Vibrational levels v = 0 to 7 of ¹²C¹⁴N⁻

The ¹Σ⁺ state of ¹²C¹⁴N⁻, not rotating, is modelled in cm⁻¹ on the whole line by

H = −12.63 d²/dx² + V, V = 84400y² − 1000y³ + 2000y⁴ + 2000y⁵ + 1000y⁶, y = 1 − e⁻ˣ < 1.

Here x = 2.2(r − 1.183) for a bond length r in Å, and the reduced mass 6.4622 u gives the kinetic coefficient K = 12.63. V was fitted to CCSD(T)/def2-TZVPPD energies from 1.00 to 1.45 Å (rms error 3 cm⁻¹ about its unrounded minimum) and made to keep a single well outside that range; the rounded numbers define H.

Enclose the eigenvalues E₀ < … < E₇. Could a single Morse curve have these 8 levels? All claims are about this model, not about experiment.

Bounds, including derived ones and any figure marked "at least", are rounded outwards (lower ones down, upper ones up). Unless stated otherwise, widths and differences come from the printed numbers.

A lower bound on E₇ from a trial function needs one on E₈ first. The Morse curve M = 85000(y − 0.0006)² − 47 lies under V, since V − M ≈ 46.97 + 102y − 600y² − 1000y³ + 2000y⁴ + 2000y⁵ + 1000y⁶ is never negative for y ≤ 1 (Sturm's theorem). Its levels, 2071.002(v + ½) − 12.63(v + ½)² − 47, are lower bounds by the min–max principle: E₀ ≥ 985.3, E₁ ≥ 3031.0, E₂ ≥ 5051.5, E₃ ≥ 7046.7, E₄ ≥ 9016.7, E₅ ≥ 10961.4, E₆ ≥ 12880.8, E₇ ≥ 14775.0 and E₈ ≥ 16643.9.

As trial functions take φ_v = exp(−(81.36 − v)x − 81.9e⁻ˣ) L_v^(162.72 − 2v)(163.8e⁻ˣ), with L a Laguerre polynomial. They are the eigenfunctions of a Morse curve close to 84717(y − 0.000488)², and their mean energies ε and variances σ² are rational. Kato's inequalities, ε − σ²/(β − ε) ≤ E_v ≤ ε + σ²/(ε − α) for E_(v−1) ≤ α < ε < β ≤ E_(v+1), pass each level's best bound so far to its neighbour. Going down, the first step is 14794.1153 − 124.4/(16643.9 − 14794.1153) for E₇. Going up from E₀ ≤ 1029.501, the first step is 3069.6317 + 62.15/2040.1307 for E₁.

v | ε | σ² | lower | upper
0 | 1029.5009 | 30.67 | 1029.485 | 1029.501
1 | 3069.6317 | 62.15 | 3069.600 | 3069.663
2 | 5085.0642 | 67.51 | 5085.030 | 5085.098
3 | 7075.8687 | 62.74 | 7075.836 | 7075.901
4 | 9042.1127 | 58.28 | 9042.082 | 9042.143
5 | 10983.8611 | 61.88 | 10983.828 | 10983.893
6 | 12901.1756 | 80.88 | 12901.132 | 12901.218
7 | 14794.1153 | 124.4 | 14794.048 | 14794.182

Lehmann's method uses all functions at once: if (H − λ)(H − 16643.9) is negative on a j-dimensional space, at least j levels lie between λ and 16643.9, and as at most 8 lie below that, E_(8−j) > λ. Take exp(−(74.36 + k)x − 81.9e⁻ˣ) for k = 0, …, N − 1, which span φ₀ to φ₇ at N = 8. With Ritz values from above, the widths for some of the levels, in parts per million of the fundamental (2040 cm⁻¹), are as follows. The first row is the table above, and the others are taken before rounding. Only the first row's time includes optimizing the exponents.

functions | E₀ | E₁ | E₃ | E₅ | E₆ | E₇ | time
one each | 7.8 | 31 | 32 | 32 | 42 | 66 | 800 ms
N = 8 | <0.001 | <0.001 | 0.24 | 3.6 | 8.6 | 29 | 9 ms
N = 12 | <0.001 | <0.001 | <0.001 | <0.001 | <0.001 | 2.2 | 10 ms
N = 16 | <0.001 | <0.001 | <0.001 | <0.001 | <0.001 | <0.001 | 20 ms

For v = 2, 3 and 4, ε is provably below E_v (by up to 0.0022), so the mean alone would have been a false upper bound. The best of these enclosures for ¹²C¹⁴N⁻, rounded outwards, are:

v | E_v | E_v − 2E_(v−1) + E_(v−2)
0 | [1029.4878, 1029.4879] | –
1 | [3069.6279, 3069.6280] | –
2 | [5085.0649, 5085.0650] | [−24.7033, −24.7029]
3 | [7075.8709, 7075.8710] | [−24.6312, −24.6308]
4 | [9042.1143, 9042.1144] | [−24.5628, −24.5624]
5 | [10983.8601, 10983.8602] | [−24.4978, −24.4974]
6 | [12901.1698, 12901.1699] | [−24.4363, −24.4359]
7 | [14794.1017, 14794.1018] | [−24.3780, −24.3776]

A Morse spectrum has equal second differences, so these levels are not one. Extrapolating it from the lowest three gives 21E₂ − 35E₁ + 15E₀ for v = 7. That lies in [14791.6999, 14791.7070], and is too low by at least 2.3 cm⁻¹.

Gaps and ratios use the printed bounds unless stated. Intermediate decimals and uncertified values are each rounded from full precision.